The second electron miniband of a GaAs/AlGaAs superlattice with ten layers in 35.7 nm

At zero in-plane momentum, an electron's envelope u(z) has H = −(d/dz) p (d/dz) + V, with p = (38.1/m) meV nm² for a relative mass m. These model layers repeat without end:

layer | material | d (nm) | V (meV) | m
1 | Al0.3Ga0.7As | 0.8 | 250 | 0.092
2 | GaAs | 7 | 0 | 0.067
3 | Al0.3Ga0.7As | 2.5 | 250 | 0.092
4 | GaAs | 5 | 0 | 0.067
5 | Al0.4Ga0.6As | 2 | 330 | 0.1
6 | GaAs | 4 | 0 | 0.067
7 | Al0.2Ga0.8As | 1.2 | 165 | 0.084
8 | GaAs | 5 | 0 | 0.067
9 | Al0.2Ga0.8As | 1.2 | 165 | 0.084
10 | GaAs | 7 | 0 | 0.067

Enclose miniband 2 for all Bloch vectors, in meV.

All bounds are rounded outwards (lower ones down, upper ones up). Widths, gaps and percentages come from the printed bounds.

A free (Neumann) cut lets u jump, so it can only lower the levels. A hard (Dirichlet) one forces u = 0, and can only raise them. Neither leaves any dependence on the Bloch vector. Cutting all ten interfaces leaves boxes with levels V + p(jπ/d)², from j = 0 if free and j = 1 if hard. Here p ≈ 414.13, 568.7, 414.13, 568.7, 381.0, 568.7, 453.6, 568.7, 453.6, 568.7 and pπ²/d² ≈ 6386, 114.5, 654.0, 224.5, 940.1, 350.8, 3109, 224.5, 3109, 114.5. Rounded outwards, the free levels start 0, 0, 0 and the hard ones 115, 115, 225.

Cutting through the middles of layers 1, 3, 5, 7 and 9 leaves five wells.

between layers | lowest free levels ≥ | lowest hard levels ≤
1 and 3 | 30.0 | 71.9, 289.8
3 and 5 | 62.2 | 101.0
5 and 7 | 55.2 | 163.8
7 and 9 | 28.3, 204.7 | 135.7
9 and 1 | 20.8, 132.5 | 82.5, 331.2

Sorted, these put miniband 2 in [28.3, 82.5] and miniband 3 above 30.0, which doesn't separate them.

Each level is certified by a count. A layer's solution with end values u and w gives ⟨H − E⟩ = a(u² + w²) − 2buw, where q = √(|E − V|/p), a = pq cot qd and b = pq/sin qd (hyperbolic if E < V). Adding these forms gives an exact Schur complement, a cyclic matrix in which neighbouring interfaces couple by −b (the last by +b if u is antiperiodic). So the levels below E number Σ ⌊qd/π⌋, over layers with E > V, plus that matrix's negative pivots (Wittrick–Williams).

By Floquet theory the bottom of miniband 2 is the second antiperiodic level. At E = 45.7, with p and q unrounded in the later columns:

layer | E − V | q | qd | a | b
1 | −204.3 | 0.7024 | 0.562 | 571.03 | 491.39
2 | 45.7 | 0.2835 | 1.984 | −70.76 | 176.05
3 | −204.3 | 0.7024 | 1.756 | 308.77 | 103.59
4 | 45.7 | 0.2835 | 1.417 | 24.92 | 163.12
5 | −284.3 | 0.8638 | 1.728 | 350.58 | 120.78
6 | 45.7 | 0.2835 | 1.134 | 75.27 | 177.91
7 | −119.3 | 0.5129 | 0.615 | 424.53 | 355.13
8 | 45.7 | 0.2835 | 1.417 | 24.92 | 163.12
9 | −119.3 | 0.5129 | 0.615 | 424.53 | 355.13
10 | 45.7 | 0.2835 | 1.984 | −70.76 | 176.05

From the interface before layer 1, the diagonal is 500.27, 500.27, 238.01, 333.69, 375.50, 425.85, 499.80, 449.45, 449.45, 353.77 and the corner entry 176.05. These rounded entries have pivots 500, 17.6, −1523, 341, 297, 377, 416, 146, 267, 4.4, of the same signs as the exact ones, so the count is 0 + 1 = 1 and the bottom is above 45.7.

The top of miniband 2 is the second periodic level. At E = 46.9:

layer | E − V | q | qd | a | b
1 | −203.1 | 0.7003 | 0.560 | 570.723 | 491.543
2 | 46.9 | 0.2872 | 2.010 | −76.783 | 180.459
3 | −203.1 | 0.7003 | 1.751 | 308.050 | 103.850
4 | 46.9 | 0.2872 | 1.436 | 22.161 | 164.806
5 | −283.1 | 0.8620 | 1.724 | 350.002 | 120.998
6 | 46.9 | 0.2872 | 1.149 | 73.333 | 179.019
7 | −118.1 | 0.5103 | 0.612 | 424.076 | 355.350
8 | 46.9 | 0.2872 | 1.436 | 22.161 | 164.806
9 | −118.1 | 0.5103 | 0.612 | 424.076 | 355.350
10 | 46.9 | 0.2872 | 2.010 | −76.783 | 180.459

From the interface before layer 1, the diagonal is 493.940, 493.940, 231.267, 330.211, 372.163, 423.335, 497.409, 446.237, 446.237, 347.293 and the corner entry −180.459. These rounded entries have pivots 494, 4.8, −6578, 332, 290, 373, 411, 139, 251, −0.16, of the same signs as the exact ones, so the count is 0 + 2 = 2 and the top is below 46.9.

Bisecting on the same count gives the levels for each choice of cut:

cut at | bottom ≥ | top ≤ | excess over the last row's width | time
every interface | 0 | 115 | 1.0×10⁴% | –
every barrier | 28.3 | 82.5 | 4739% | 0.6 s
middle of layer 1 only | 32.6 | 60.6 | 2400% | 0.2 s on average
middle of layer 2 only | 45.7 | 58.8 | 1070% | –
middle of layer 3 only | 44.70 | 48.65 | 253% | –
middle of layer 4 only | 45.69 | 46.96 | 13% | –
middle of layer 5 only | 45.48 | 47.31 | 63% | –
middle of layer 6 only | 41.34 | 50.59 | 726% | –
middle of layer 7 only | 43.0 | 54.3 | 909% | –
middle of layer 8 only | 43.1 | 59.7 | 1382% | –
middle of layer 9 only | 36.7 | 60.5 | 2025% | –
middle of layer 10 only | 28.3 | 47.8 | 1641% | –
no cut | 45.78 | 46.90 | – | 0.2 s

The free cut in layer 1 loses about 13 at the bottom. Adding γu² just after it and subtracting γu² just before it changes nothing in the uncut crystal, but makes the bound 41.21 at γ = 100, 45.77 at γ = 210 and 42.49 at γ = 420 meV nm. These γ are chosen from the uncut crystal's edge state, as about half, once and twice its p(du/dz)/u ≈ 209 there.

With no cut, the bottom is also at most 45.79 and the top at least 46.89, so the width lies in [1.10, 1.12]. Miniband 1 ends in [27.95, 27.96], so the gap below lies in [17.82, 17.84]. Miniband 3 starts in [63.74, 63.75], so the gap above lies in [16.84, 16.86].